Bosons with pair hopping on the two-leg ladder at filling 1

Each site of the infinite two-leg ladder holds any number of bosons, n = b†b. A site has 2 leg bonds and 1 rung bond.
H = −Σ_leg K_ij − Σ_rung K_ij + Σ u_i, with K_ij = b_i†b_j + 0.2b_i†²b_j² + h.c. and u = (5/2)n(n − 1).
Bound e, the lowest energy per site at mean density ⟨n⟩ = 1.

Bounds and percentage ranges are rounded outwards (lower ends down, upper ends up). Gaps and other percentages come from the printed numbers.

Anderson's bound writes H as a sum of overlapping cluster Hamiltonians h, each at least its lowest level. Single bonds need no chemical potential here. Each h conserves N = Σ n, so small N can be diagonalized (levels at or near the minimum are rounded down, to certified floors). For the tail of large N, h is bounded by a sum of one-site floors, since K_ij ≤ κ_i + κ_j with κ = 0.8n + 0.2n².
A leg bond has h = −K₁₂ + (1/3)(u₁ + u₂). On |1, 1⟩, |2, 0⟩ (symmetrized) it is [0, −2; −2, 19/15]. For N = 0…4 the lowest levels are 0, −1, −1.4646, −1.271, −0.448. For whole n the floor is (19/30)n² − (49/30)n ≥ 2n − 5.2 on each end, so h ≥ 2N − 10.4, which is at least −0.4 from N = 5 on.
A rung bond has the same h as a leg bond.
So e ≥ −1.4646 + 1/2 × (−1.4646) ≥ −2.197.

For the star of bonds around a site, let h be 0.6u − 0.09n at the centre, plus the mean of 0.27u + 0.37n − K over its 2 leg neighbours, plus 0.13u + 0.19n − 0.5K for its rung neighbour. For N = 0…8 the lowest levels are 0, −0.829, −1.207, −1.39, −1.4, −1.228, −0.876, −0.349, 0.353. For whole n the floor is 1.2n² − 2.79n ≥ 0.6n − 2.19 on the centre, 0.2375n² − 0.5525n ≥ 0.6n − 1.355 on each of 2 tips and 0.225n² − 0.535n ≥ 0.6n − 1.38 on one tip, so h ≥ 0.6N − 6.28, which is at least −0.88 from N = 9 on. The stars add up to H with u replaced by u + 0.47n, so e ≥ −0.47 − 1.4 ≥ −1.870.

Trial states bound e from above. The best Gutzwiller product of one-site states that was found has probabilities P(0), P(1), … ≈ 0.249, 0.533, 0.189, 0.027, 0.002, <0.001, … with |⟨b⟩| = 0.95. From its unrounded amplitudes, on-site energy 1.418 and hopping −2.999 give e ≤ −1.581. Products of clusters of 2 sites, holding all the rung bonds, give −1.603. Matrix-product states of bond dimension 2, 4, 8 and 12 give −1.661, −1.690, −1.696 and −1.697.

In the table, a cluster's bonds first have equal weights within a class, each with its share of its ends. Then each u, n and bond gets its own weight. The chemical potential is optimized for every entry. Sectors up to the listed N are certified one by one, on symmetric states, which hold the lowest level by Perron–Frobenius. A double star is a bond and every bond that touches it. 'With all neighbours' adds every adjacent site, and all bonds among them. Gaps from the reweighted bounds to −1.697 are relative to T = 2.99, the size of the hopping energy in the matrix-product state.
clusters | sites | N ≤ | states in the largest sector | e ≥ (equal) | e ≥ (reweighted) | gap | seconds
bonds | 2, 2 | 24 | 13 | −2.197 | −2.197 | 17% | 0.2
stars | 4 | 10 | 161 | −1.878 | −1.870 | 5.8% | 0.2
4-rings | 4 | 10 | 76 | −1.899 | −1.899 | 6.8% | 0.06
double stars | 6, 6 | 15 | 7752 | −1.810 | −1.791 | 3.1% | 3
two 4-rings on one bond | 6 | 15 | 3936 | −1.801 | −1.790 | 3.1% | 0.9
bonds with all neighbours | 6, 6 | 15 | 7752 | −1.803 | −1.789 | 3.1% | 2

Once averaged over the lattice's symmetries, a state has the same ⟨n⟩, ⟨u⟩ and ⟨K⟩ throughout each class, and reweighting exploits that. The optimum of the equally weighted bonds with all neighbours has these uncertified averages (leaving out a cluster whose bonds' best weights are nearly 0, where any missing share lies):
part | averages | its best share of the class's u or K
α: 2 sites of degree 3 | ⟨n⟩ = 1.00, ⟨u⟩ = 1.25 | 0.67
β: 2 sites of degree 1 | ⟨n⟩ = 1.00, ⟨u⟩ = 1.09 | 0.10
γ: 2 sites of degree 2 | ⟨n⟩ = 1.00, ⟨u⟩ = 1.20 | 0.22
1 leg bond α–α | ⟨K⟩ = 1.98 | 0.47
2 leg bonds α–β | ⟨K⟩ = 2.02 | 0.42
2 rung bonds α–γ | ⟨K⟩ = 1.98 | 0.99
1 leg bond γ–γ | ⟨K⟩ = 2.05 | 0.10
After reweighting, ⟨u⟩ = 1.23 on sites, ⟨K⟩ = 2.01 on leg bonds and ⟨K⟩ = 2.01 on rung bonds. Leaving the weights of n, of u or of the bonds unoptimized gives −1.790, −1.802 or −1.800. With all weights free, also making equivalent sites agree on every P(n) up to n = 4 adds nothing visible. Thus −1.789 ≤ e ≤ −1.697, and the Gutzwiller bound is too high by 3.8% to 7.0% of T.

With the hopping scaled by s, using reweighted two 4-rings on one bond:
s | e ≥ | Gutzwiller e ≤ | its largest |⟨b⟩|
1/4 | −0.090 | 0.000 | 0
1/2 | −0.451 | −0.265 | 0.80
3/4 | −1.066 | −0.865 | 0.91
5/4 | −2.564 | −2.354 | 0.97
As e is concave in s, the true hopping energy at s = 1 is at least (−2.564 + 1.697)/0.25 = −3.468 and at most (−1.697 + 1.066)/0.25 = −2.524.